A Jastrow factor for the transverse-field Ising model on an open chain of four sites

Each site has a spin ½ with Pauli matrices X, Y, Z, and a string is a product of these. Enclose the lowest eigenvalue E₀ of
  (a) H = Z₁Z₂ + Z₂Z₃ + Z₃Z₄ − 2X₁ − 2X₂ − 2X₃ − 2X₄
  (b) H = −4Z₁Z₂ − 4Z₂Z₃ − 4Z₃Z₄ − 2X₁ − X₂ − X₃ − 2X₄
  (c) H = 3Z₁Z₂ + 3Z₂Z₃ + 2Z₃Z₄ − 3X₁ − 3X₂ − 3X₃ − 5X₄

Bounds are rounded outwards (lower ones down, upper ones up). Percentages come from the rounded numbers as printed.

(a) Call a bond broken if its ZZ term is positive, and let ψ be the product of a factor x for each broken bond. No off-diagonal element of H is positive, so the least value of Hψ/ψ is a lower bound (Barta). Flipping a spin multiplies ψ by x for each of its bonds that breaks, and by 1/x for each that heals. Divide the size of each ZZ coupling into shares for its first and second site. Then Hψ/ψ is a sum over sites of a field term, the coefficient of X times those factors, and a bond term, the shares of the broken bonds minus those of the others. Each site can be minimized separately. Take
bond | x | shares of its two sites
1–2 | 3/4 | 1/2, 1/2
2–3 | 4/5 | 1/2, 1/2
3–4 | 3/4 | 1/2, 1/2
Each line names a site's bonds, and gives its field term plus its bond term for every pattern, in binary order with 1 for broken (00, 01, 10, 11 for two bonds):
  sites 1 (1–2) and 4 (3–4), x = (3/4), shares (1/2): −3/2 − 1/2, −8/3 + 1/2; least −13/6
  site 2 (1–2, 2–3), x = (3/4, 4/5), shares (1/2, 1/2): −6/5 − 1, −15/8, −32/15, −10/3 + 1; least −7/3
  site 3 (2–3, 3–4), x = (4/5, 3/4), shares (1/2, 1/2): −6/5 − 1, −32/15, −15/8, −10/3 + 1; least −7/3
So E₀ ≥ −13/6 − 7/3 − 7/3 − 13/6 = −9.

For an upper bound, start from the state with X₁ = X₂ = X₃ = X₄ = 1. With c = cos θ and s = sin θ, U = exp(iθG/2) has U†PU = cP + i·sPG if P anticommutes with G. Apply U in turn for
  G = Y₂Z₃, c₁ = 24/25, s₁ = −7/25
  G = Z₃Y₄, c₂ = 24/25, s₂ = −7/25
  G = Y₁Z₂, c₃ = 24/25, s₃ = −7/25
Only products of the fixed strings have nonzero means in the starting state, so ⟨Z₁Z₂⟩ = s₃ = −7/25, ⟨Z₂Z₃⟩ = s₁ = −7/25, ⟨Z₃Z₄⟩ = s₂ = −7/25, ⟨X₁⟩ = c₃ = 24/25, ⟨X₂⟩ = c₁c₃ = 576/625, ⟨X₃⟩ = c₁c₂ = 576/625, ⟨X₄⟩ = c₂ = 24/25. This gives ⟨H⟩ = −7/25 − 7/25 − 7/25 − 2·(24/25) − 2·(576/625) − 2·(576/625) − 2·(24/25) = −8.3664.

Hence −9 ≤ E₀ ≤ −8.3664, a gap of 7.6% of the trial energy's depth below the spectrum's mean (at 0). Numerically (uncertified) E₀ ≈ −8.3768, so the lower bound has 98% of the slack.

(b) Take
bond | x | shares of its two sites
1–2 | 1/3 | 3, 1
2–3 | 3/5 | 2, 2
3–4 | 1/3 | 1, 3
The site terms are
  sites 1 (1–2) and 4 (3–4), x = (1/3), shares (3): −2/3 − 3, −6 + 3; least −11/3
  site 2 (1–2, 2–3), x = (1/3, 3/5), shares (1, 2): −1/5 − 3, −5/9 + 1, −9/5 − 1, −5 + 3; least −16/5
  site 3 (2–3, 3–4), x = (3/5, 1/3), shares (2, 1): −1/5 − 3, −9/5 − 1, −5/9 + 1, −5 + 3; least −16/5
So E₀ ≥ −11/3 − 16/5 − 16/5 − 11/3 = −206/15 ≥ −13.7334.

For an upper bound, take these blocks side by side (unnormalized, with Z = 1 on ↑):
  |↑↓⟩ + 4|↓↓⟩ on sites 1 and 2, with ⟨X₁⟩ = 8/17, ⟨X₂⟩ = 0, ⟨Z₂⟩ = −1, ⟨Z₁Z₂⟩ = 15/17
  |↓↑⟩ + 4|↓↓⟩ on sites 3 and 4, with ⟨X₃⟩ = 0, ⟨Z₃⟩ = −1, ⟨X₄⟩ = 8/17, ⟨Z₃Z₄⟩ = 15/17
A term's mean is the product of its parts' means in the blocks. This gives ⟨H⟩ = −4·(15/17) − 4·(−1)·(−1) − 4·(15/17) − 2·(8/17) − 2·(8/17) = −220/17 ≤ −12.9411.

Hence −13.7334 ≤ E₀ ≤ −12.9411, a gap of 6.1% of the trial energy's depth below the spectrum's mean (at 0). Numerically E₀ ≈ −13.1379, so the lower bound has 75% of the slack.

(c) Take
bond | x | shares of its two sites
1–2 | 3/5 | 7/4, 5/4
2–3 | 3/4 | 7/4, 5/4
3–4 | 3/4 | 1/2, 3/2
The site terms are
  site 1 (1–2), x = (3/5), shares (7/4): −9/5 − 7/4, −5 + 7/4; least −71/20
  site 2 (1–2, 2–3), x = (3/5, 3/4), shares (5/4, 7/4): −27/20 − 3, −12/5 + 1/2, −15/4 − 1/2, −20/3 + 3; least −87/20
  site 3 (2–3, 3–4), x = (3/4, 3/4), shares (5/4, 1/2): −27/16 − 7/4, −3 − 3/4, −3 + 3/4, −16/3 + 7/4; least −15/4
  site 4 (3–4), x = (3/4), shares (3/2): −15/4 − 3/2, −20/3 + 3/2; least −21/4
So E₀ ≥ −71/20 − 87/20 − 15/4 − 21/4 = −169/10 = −16.9.

For an upper bound, start from the state with X₁ = X₂ = X₃ = X₄ = 1. Apply U in turn for
  G = Y₂Z₃, c₁ = 15/17, s₁ = −8/17
  G = Y₁Z₂, c₂ = 15/17, s₂ = −8/17
  G = Z₃Y₄, c₃ = 24/25, s₃ = −7/25
Then ⟨Z₁Z₂⟩ = s₂ = −8/17, ⟨Z₂Z₃⟩ = s₁ = −8/17, ⟨Z₃Z₄⟩ = s₃ = −7/25, ⟨X₁⟩ = c₂ = 15/17, ⟨X₂⟩ = c₁c₂ = 225/289, ⟨X₃⟩ = c₁c₃ = 72/85, ⟨X₄⟩ = c₃ = 24/25. This gives ⟨H⟩ = 3·(−8/17) + 3·(−8/17) + 2·(−7/25) − 3·(15/17) − 3·(225/289) − 3·(72/85) − 5·(24/25) ≤ −15.7074.

Hence −16.9 ≤ E₀ ≤ −15.7074, a gap of 7.6% of the trial energy's depth below the spectrum's mean (at 0). Numerically E₀ ≈ −15.7491, so the lower bound has 97% of the slack.